Temple's inequality for a quadratic-plus-quartic potential in two dimensions

(a) A particle in two dimensions has H = −∇² + V with V = r⁴/2 + r²/4 (ħ²/2m = 1). E₀ is its lowest energy with angular momentum ℓ = 2. Enclose E₀ from the mean and variance of H in simple states, with a proved bound on the next level.
(b) As in (a), with ℓ = 3.

Bounds are rounded outwards (lower ones down, upper ones up), ρ is rounded down, and energy variances are rounded up. Gaps and percentages come from the rounded numbers as printed.

(a) Writing ψ = r²e^(2iθ)f(r) makes f a radial function in 6 dimensions, with ∇²f = f″ + 5f′/r and weight r⁵.

Let E₁ be the next level in this sector. The harmonic potential V₀ = 25r²/9 has levels eₙ = (5/3)(4n + 6). Since
  V − V₀ + 13/4 = r⁴/2 − 91r²/36 + 13/4 = (1/2)(r² − 91/36)² + 143/2592 ≥ 0
min–max gives E₁ ≥ 50/3 − 13/4 = 161/12.

If E₁ ≥ ρ, then (H − E₀)(H − ρ) ≥ 0, so a state of mean energy η < ρ and variance σ² gives Temple's bounds η − σ²/(ρ − η) ≤ E₀ ≤ η. Take ρ = 161/12.

For f = φ = e^(−5r²/6), (H − 10)f = (r⁴/2 − 91r²/36)φ. Averaging over the normalized φ², ⟨rⁿ⁺²⟩/⟨rⁿ⟩ = 3(n + 6)/10, so ⟨r²⟩ = 9/5, ⟨r⁴⟩ = 108/25, ⟨r⁶⟩ = 324/25 and ⟨r⁸⟩ = 5832/125. Then
  (f, (H − 10)f) = ⟨r⁴/2 − 91r²/36⟩ = 54/25 − 91/20 = −239/100
  ‖(H − 10)f‖² = ⟨r⁸/4 − 91r⁶/36 + 8281r⁴/1296⟩ = 1458/125 − 819/25 + 8281/300 = 9761/1500
so η = 10 − 239/100 = 761/100 and σ² = 9761/1500 − (239/100)² < 0.796. Thus E₀ ≥ 761/100 − 0.796/(161/12 − 761/100) > 7.472.

So 7.472 ≤ E₀ ≤ 7.610, a gap of 1.8% of the height above the bottom of the well. Numerically (uncertified) E₀ ≈ 7.5588. On the same scale the lower bound misses it by 1.1%, and the upper by 0.68%. By Eckart's inequality this state has a squared overlap of at least (ρ − η)/(ρ − E₀) ≥ (871/150)/(161/12 − 7.472) ≥ 0.976 with the true one.

(b) Writing ψ = r³e^(3iθ)f(r) makes f a radial function in 8 dimensions, with ∇²f = f″ + 7f′/r and weight r⁷.

The harmonic potential V₀ = 4r² has levels eₙ = 2(4n + 8). Since
  V − V₀ + 225/32 = r⁴/2 − 15r²/4 + 225/32 = (1/2)(r² − 15/4)² ≥ 0
min–max gives E₁ ≥ 24 − 225/32 = 543/32.

Take ρ = 84/5.

For f = φ = e^(−7r²/8), (H − 14)f = (r⁴/2 − 45r²/16)φ. Averaging over the normalized φ², ⟨rⁿ⁺²⟩/⟨rⁿ⟩ = 2(n + 8)/7, so ⟨r²⟩ = 16/7, ⟨r⁴⟩ = 320/49, ⟨r⁶⟩ = 7680/343 and ⟨r⁸⟩ = 30720/343. Then
  (f, (H − 14)f) = ⟨r⁴/2 − 45r²/16⟩ = 160/49 − 45/7 = −155/49
  ‖(H − 14)f‖² = ⟨r⁸/4 − 45r⁶/16 + 2025r⁴/256⟩ = 7680/343 − 21600/343 + 10125/196 = 15195/1372
so η = 14 − 155/49 = 531/49 and σ² = 15195/1372 − (155/49)² < 1.07. Thus E₀ ≥ 531/49 − 1.07/(84/5 − 531/49) > 10.657.

So 10.657 ≤ E₀ ≤ 10.837, a gap of 1.7% of the height above the bottom of the well. Numerically (uncertified) E₀ ≈ 10.7781. On the same scale the lower bound misses it by 1.1%, and the upper by 0.55%. By Eckart's inequality this state has a squared overlap of at least (ρ − η)/(ρ − E₀) ≥ (1461/245)/(84/5 − 10.657) ≥ 0.97 with the true one.